Proving Temple's hypothesis for ¹Σ⁺, ³Σ⁺ and ³Π in He₂H³⁺ (line with spacings R and 3R/2, R = 1.25 bohr)

Two electrons move in the continuum around fixed nuclei: H, He(1) and He(2) lie on a line in that order, with spacings R and 3R/2, where R = 1.25. In atomic units Ĥ = h₁ + h₂ + 1/r₁₂, with h = −∇²/2 − 1/r_H − 2/r_He(1) − 2/r_He(2). Energies omit the nuclear repulsion, 2/1.25 + 4/1.875 + 2/3.125 ≈ 4.373. The point group is C∞v, of whose rotations about the z axis only multiples of 45° are used to sort the states. In each of the sectors ¹Σ⁺ (totally symmetric), ³Σ⁺ and ³Π (transforming like x), the levels are E₀ ≤ E₁ ≤ …, with each multiplet counted once. How much repulsion must a bound on E₁ keep for Temple's inequality to bound E₀?

Bounds are rounded outwards (lower ones and ρ down, upper ones up). Gaps and widths come from the printed numbers, and the gaps are rounded up.

For a normalized ψ of K symmetrized correlated Gaussians, λ = ⟨Ĥ⟩ is an upper bound and r = (Ĥ − λ)ψ is the residual. If λ < ρ ≤ E₁, then (Ĥ − E₀)(Ĥ − ρ) ≥ 0, which gives Temple's E₀ ≥ λ − ‖r‖²/(ρ − λ). Even with half its kinetic energy, h is certified to stay above −6.3. So with T the electrons' kinetic energy and any s > 0, Ĥ + c ≥ (T + s)/2 for c = 12.6 + s/2. Dividing the product by Ĥ + c discounts the residual's short wavelengths, and gives the weighted bound E₀ ≥ λ − μ(ρ + c)/(ρ − λ) for a certified μ ≥ 2⟨r|(T + s)⁻¹|r⟩. Both norms are rounded up far enough to cover the rounding of λ.

The states of h below −0.56 are counted by the eigenvalues above 1 of its Birman–Schwinger kernel. Expanding that in 1950 Sturmians, with a bound on the rest, shows that eigenvalue number 32 is at most 0.972, so there are only 31: 11×σ + 6×π + 3×δ + φ. Gaussian orbitals |i⟩ approximate those, and 3×π + 5×σ + δ more, marked °, allow for correlation. Bounds on their residuals prove h ≥ Σ eᵢ|i⟩⟨i| − 0.56(1 − P), where P projects on all 44. These are the main ones used below, with their radius about the centre of charge, their mean inverse distance from each kind of centre (which shows where they sit) and their e:

orbital | √⟨r²⟩ | ⟨1/r_H⟩ | ⟨1/r_He(1)⟩ | ⟨1/r_He(2)⟩ | e
1σ | 1.02 | 0.75 | 1.84 | 0.71 | −3.916
2σ | 1.51 | 0.46 | 0.79 | 1.83 | −3.306
3σ | 1.98 | 1.22 | 0.84 | 0.48 | −2.069
1π | 1.82 | 0.49 | 0.69 | 0.53 | −1.880
4σ | 2.3 | 0.43 | 0.66 | 0.55 | −1.546
2π | 2.5 | 0.46 | 0.49 | 0.53 | −1.353
5σ | 3.0 | 0.31 | 0.43 | 0.61 | −1.323
3π | 3.7 | 0.32 | 0.39 | 0.32 | −1.000
6σ | 3.9 | 0.45 | 0.41 | 0.30 | −0.976
5π | 4.7 | 0.26 | 0.28 | 0.29 | −0.754
11σ | 6.4 | 0.27 | 0.24 | 0.20 | −0.586
8π° | 3.1 | 0.48 | 0.62 | 0.66 | −0.330
13σ° | 3.2 | 0.40 | 0.81 | 0.78 | −0.283
15σ° | 3.1 | 0.91 | 1.40 | 0.53 | −0.027

Without repulsion a configuration has its bare energy, the sum of its e. A state with an electron outside P is only known to lie above −3.916 − 0.56 = −4.476, a ceiling on every bound from these orbitals. Bazley's projection restores part of the repulsion: by Cauchy–Schwarz, 1/r₁₂ is at least the operator that is (Q r₁₂ Q)⁻¹ on a set Q of configurations and 0 elsewhere, so that replacement lowers every level. A bound is set either by an eigenvalue of the matrix inside Q or by something left outside. Q starts from the lowest two configurations. Each later step adds the lowest one outside if that holds the bound down, and otherwise the one that gains most at that step. The first few give a certificate: with their bare energies D on a diagonal and a rounded matrix M ≥ Q r₁₂ Q, completing squares in D + M⁻¹ − x leaves as many negative ones as there are eigenvalues below x. That is done with the exact M⁻¹ and shown rounded, without terms under 0.0005, and rounding M and x can leave it a little below the table's row for the same configurations. The conclusions use each table's last row, and not these short certificates. Each table also shows how far below λ the two bounds on E₀ fall with that ρ, rounded up.

¹Σ⁺ has 16·17/2 (σ⊗σ) + 9·10/2 (π⊗π) + 4·5/2 (δ⊗δ) + 1·2/2 (φ⊗φ) = 192 configurations. With K = 256 (28 s), λ = −6.9255201, ‖r‖² = 0.134, s = 2, c = 13.6 and μ = 6.45×10⁻⁶.

added to Q | its bare energy | ρ set by | ρ | ρ − λ | Temple gap | weighted gap
nothing |  | 1σ 2σ | −7.222 | −0.2964799 | no bound | no bound
(1σ)² | −3.916 − 3.916 = −7.832 | Q's matrix | −7.023 | −0.0974799 | no bound | no bound
1σ 2σ | −3.916 − 3.306 = −7.222 | (2σ)² | −6.612 | 0.3135201 | 0.428 | 0.0001438
(2σ)² | −3.306 − 3.306 = −6.612 | Q's matrix | −6.483 | 0.4425201 | 0.303 | 0.0001038
1σ 5σ | −3.916 − 1.323 = −5.239 | Q's matrix | −6.470 | 0.4555201 | 0.295 | 0.0001010
1σ 4σ | −3.916 − 1.546 = −5.462 | Q's matrix | −6.459 | 0.4665201 | 0.288 | 0.0000988
1σ 13σ° | −3.916 − 0.283 = −4.199 | Q's matrix | −6.451 | 0.4745201 | 0.283 | 0.0000972
all 192 |  | Q's matrix | −6.372 | 0.5535201 | 0.243 | 0.0000843

In this order it takes two configurations to lift ρ above λ. For the first three, with x = −6.484:

rows of M | rows of M⁻¹, to four decimals | diagonal of D + M⁻¹ − x
1.237  −0.318  0.272 | 0.8740  0.1467  −0.1267 | −0.4740
−0.318  1.550  −0.399 | 0.1467  0.7203  0.1750 | −0.0177
0.272  −0.399  1.414 | −0.1267  0.1750  0.7810 | 0.6530

The quadratic form is about 0.653(v₃ − 0.194v₁ + 0.268v₂)² − 0.499(v₁ − 0.362v₂)² + 0.0008v₂². Outside Q nothing is below 1σ 3σ at −5.985, so E₁ ≥ −6.484, against the table's −6.483.

³Σ⁺ has 16·15/2 (σ⊗σ) + 9·8/2 (π⊗π) + 4·3/2 (δ⊗δ) = 162 configurations. With K = 256 (31 s), λ = −6.6952334, ‖r‖² = 0.104, s = 2, c = 13.6 and μ = 2.99×10⁻⁶.

added to Q | its bare energy | ρ set by | ρ | ρ − λ | Temple gap | weighted gap
nothing |  | 1σ 3σ | −5.985 | 0.7102334 | 0.147 | 0.0000321
1σ 2σ | −3.916 − 3.306 = −7.222 | 1σ 3σ | −5.985 | 0.7102334 | 0.147 | 0.0000321
1σ 3σ | −3.916 − 2.069 = −5.985 | Q's matrix | −5.473 | 1.2222334 | 0.0851 | 0.0000199
1σ 6σ | −3.916 − 0.976 = −4.892 | Q's matrix | −5.465 | 1.2302334 | 0.0846 | 0.0000198
1σ 15σ° | −3.916 − 0.027 = −3.943 | 1σ 4σ | −5.462 | 1.2332334 | 0.0844 | 0.0000198
1σ 4σ | −3.916 − 1.546 = −5.462 | Q's matrix | −5.461 | 1.2342334 | 0.0843 | 0.0000198
1σ 11σ | −3.916 − 0.586 = −4.502 | Q's matrix | −5.458 | 1.2372334 | 0.0841 | 0.0000197
all 162 |  | Q's matrix | −5.430 | 1.2652334 | 0.0822 | 0.0000194

Dropping the repulsion already gives ρ > λ. For the first three, with x = −5.466:

rows of M | rows of M⁻¹, to four decimals | diagonal of D + M⁻¹ − x
2.093  −0.005  −0.011 | 0.4778  0.0016  0.0016 | −1.2782
−0.005  1.952  −0.392 | 0.0016  0.5237  0.0569 | 0.0047
−0.011  −0.392  3.610 | 0.0016  0.0569  0.2832 | 0.8572

The quadratic form is about −1.278(v₁ − 0.001v₂ − 0.001v₃)² + 0.857(v₃ + 0.066v₂)² + 0.0009v₂². Outside Q nothing is below 1σ 4σ at −5.462, so E₁ ≥ −5.466, against the table's −5.465.

³Π has 16·9 (σ⊗π) + 9·4 (π⊗δ) + 4·1 (δ⊗φ) = 184 configurations. With K = 256 (27 s), λ = −5.25258, ‖r‖² = 0.195, s = 2, c = 13.6 and μ = 0.000158. This ψ also reaches ³Φ, which Bazley's bound puts above −4.476.

added to Q | its bare energy | ρ set by | ρ | ρ − λ | Temple gap | weighted gap
nothing |  | 1σ 2π | −5.269 | −0.01642 | no bound | no bound
1σ 1π | −3.916 − 1.880 = −5.796 | 1σ 2π | −5.269 | −0.01642 | no bound | no bound
1σ 2π | −3.916 − 1.353 = −5.269 | 2σ 1π | −5.186 | 0.06658 | 2.93 | 0.01997
2σ 1π | −3.306 − 1.880 = −5.186 | 1σ 3π | −4.916 | 0.33658 | 0.580 | 0.00408
1σ 3π | −3.916 − 1.000 = −4.916 | Q's matrix | −4.875 | 0.37758 | 0.517 | 0.00366
1σ 5π | −3.916 − 0.754 = −4.670 | Q's matrix | −4.869 | 0.38358 | 0.509 | 0.00360
1σ 8π° | −3.916 − 0.330 = −4.246 | Q's matrix | −4.863 | 0.38958 | 0.501 | 0.00355
all 184 |  | Q's matrix | −4.850 | 0.40258 | 0.485 | 0.00344

In this order it takes two configurations to lift ρ above λ. For the first three, with x = −4.877:

rows of M | rows of M⁻¹, to four decimals | diagonal of D + M⁻¹ − x
2.04  −0.14  −0.10 | 0.4934  0.0294  0.0245 | −0.4256
−0.14  2.52  −0.20 | 0.0294  0.4014  0.0370 | 0.0094
−0.10  −0.20  2.25 | 0.0245  0.0370  0.4488 | 0.1398

The quadratic form is about −0.426(v₁ − 0.069v₂ − 0.058v₃)² + 0.141(v₃ + 0.274v₂)² + 0.0008v₂². Outside Q nothing is below 1σ 3π at −4.916, so E₁ ≥ −4.916.

Below, E₀ is enclosed by λ and the smallest gap. Separate Ritz calculations bound E₁ from above. The width of E₀'s enclosure is given relative to the ionization energy (the ion's ground energy, from a separate trial function, less this level's upper bound: −3.913 + 6.925 = 3.012 for ¹Σ⁺, −3.913 + 6.695 = 2.782 for ³Σ⁺, −3.913 + 5.252 = 1.339 for ³Π).

sector | leading configurations of E₀ → E₁ (uncertified) | E₀ | width | E₁ | E₁ − E₀
¹Σ⁺ | (1σ)² (77%) → 1σ 2σ (74%) | [−6.9256044, −6.9255201] | 0.0028% | [−6.372, −6.313] | [0.553, 0.613]
³Σ⁺ | 1σ 2σ (99%) → 1σ 3σ (95%) | [−6.6952528, −6.6952334] | 0.00070% | [−5.43, −5.417] | [1.265, 1.279]
³Π | 1σ 1π (96%) → 1σ 2π (87%) | [−5.25602, −5.25258] | 0.26% | [−4.85, −4.838] | [0.402, 0.419]

The second Ritz value of ψ's Gaussians, −5.405 in ³Σ⁺ and −4.827 in ³Π, is above E₁ and would be a false ρ. The lowest triplet is ³Σ⁺, as the same methods give ³Π ≥ −5.25602, ³Δ ≥ −4.662 and at least −4.476 in every other sector.